Temple and Lehmann bounds for a sum of inverse powers in the s wave

In the continuum in three dimensions, H = −∇² + V(r) (ħ = 1, mass ½), with V(r) = −1/√r − 2/r. Bound the lowest level E with ℓ = 0, using N-term polynomials in r times r e^(−1.25r) or in r² times r e^(−0.4r²) as reduced radial functions. Errors are relative to the binding energy.

Bounds are rounded outwards (lower ones down, upper ones up), and Temple's parameter ρ is rounded down. Errors and the gap come from the printed numbers.

Temple's bound, E ≥ ⟨H⟩ − σ²/(ρ − ⟨H⟩) with σ² = ⟨H²⟩ − ⟨H⟩², follows from (H − E)(H − ρ) ≥ 0. It needs a ρ above ⟨H⟩ and no higher than the rest of this sector's spectrum. Interval arithmetic shows V ≥ −0.2977 − 2.84/r. That Coulomb potential, a constant plus −b/r with b = 2.84, adds −b²/(2n + 2)² to that constant for n nodes. It therefore has its second level at −0.2977 − (2.84/4)² ≈ −0.8018, so take ρ = −0.8018. For reference, node counting gives −1.99097032 < E < −1.99097030. The tables give the N-term Ritz upper bound, that state's variance and Temple bound, and Lehmann's lower bound. Brackets give errors from the middle of the node count's interval.

For u = r e^(−1.25r), Hu/u = 0.5/r − 1/√r − 1.5625. ⟨1/r⟩ = 5/4 = 1.25 and ⟨1/√r⟩ = 3√10 √π/16 ≈ 1.05093585, so ⟨H⟩ ≈ −1.98843585. The square is 0.25/r² − 1/r^(3/2) − 0.5625/r + 3.125/√r + 2.44140625, so ⟨H²⟩ ≈ 0.7812500 − 1.7515598 − 0.7031250 + 3.2841745 + 2.4414063 ≈ 4.0521460 and σ² ≈ 0.0982689. Temple subtracts 0.0982689/1.18664 ≈ 0.08281.
With u normalized and ru added, the matrices of 1, H and H² are S ≈ [[1, 1.2], [1.2, 1.92]], H ≈ [[−1.98844, −2.42594], [−2.42594, −2.87131]] and G ≈ [[4.05215, 4.22621], [4.22621, 9.88347]]. From the unrounded entries, Ritz's equation is λ² + 1.805960λ − 0.3661430 ≈ 0. Lehmann's bound, the best Temple bound in the span, is the root below ρ of det(G − ρH − λ(H − ρS)), here λ² − 9.945744λ − 23.88766 ≈ 0.
N | Ritz | its σ² | its Temple bound | Lehmann
1 | −1.9884 (0.13%) | 0.0983 | −2.072 (4.1%) | −2.072 (4.1%)
2 | −1.9899 (0.054%) | 0.0490 | −2.032 (2.1%) | −1.9998 (0.44%)
3 | −1.99083 (0.0070%) | 0.0159 | −2.005 (0.70%) | −1.9945 (0.18%)
4 | −1.990937 (0.0017%) | 0.00764 | −1.9974 (0.32%) | −1.9928 (0.092%)
6 | −1.9909647 (0.00028%) | 0.00310 | −1.9936 (0.13%) | −1.99182 (0.043%)
8 | −1.9909686 (0.000086%) | 0.00168 | −1.9924 (0.072%) | −1.99144 (0.024%)
At N = 8 (60 ms), the Ritz state's innermost 1% of probability carries 98% of σ², and its outermost 1% carries under 1%. The node count's ρ = −0.76 would take Lehmann's bound to −1.99142 (0.023%).

For u = r e^(−0.4r²), Hu/u = −2/r − 1/√r + 2.4 − 0.64r². ⟨1/r⟩ = 0.8√5/√π ≈ 1.009253, ⟨1/√r⟩ ≈ 0.9672721 and ⟨r²⟩ = 15/8 = 1.875, so ⟨H⟩ ≈ −1.78578. The square is 4/r² + 4/r^(3/2) − 8.6/r − 4.8/√r + 5.76 + 2.56r + 1.28r^(3/2) − 3.072r² + 0.4096r⁴, so ⟨H²⟩ ≈ 6.4000 + 4.6786 − 8.6796 − 4.6429 + 5.7600 + 3.2296 + 1.9345 − 5.7600 + 2.4000 ≈ 5.320 and σ² ≈ 2.131. Temple subtracts 2.131/0.9840 ≈ 2.166.
Adding r²u gives S ≈ [[1, 1.875], [1.875, 5.85938]], H ≈ [[−1.78578, −3.2845], [−3.2845, −5.40229]] and G ≈ [[5.32028, 7.30139], [7.30139, 16.8508]]. From the unrounded entries, Ritz's equation is λ² + 1.51423λ − 0.486664 ≈ 0. Lehmann's is λ² + 0.633647λ − 10.8457 ≈ 0.
N | Ritz | its σ² | its Temple bound | Lehmann
1 | −1.78 (11%) | 2.13 | −3.96 (99%) | −3.96 (99%)
2 | −1.786 (10%) | 2.198 | −4.02 (102%) | −3.63 (82%)
3 | −1.898 (4.7%) | 2.06 | −3.78 (90%) | −3.05 (53%)
4 | −1.906 (4.3%) | 2.146 | −3.85 (93%) | −2.96 (49%)
6 | −1.940 (2.6%) | 2.10 | −3.79 (90%) | −2.70 (36%)
8 | −1.955 (1.8%) | 2.04 | −3.73 (87%) | −2.54 (28%)
At N = 8 (70 ms), the Ritz state's innermost 1% of probability carries 80% of σ², and its outermost 1% carries 1%.

With ρ = −0.8018, the tables give at best −1.99144 ≤ E ≤ −1.9909686, a gap of 0.024%.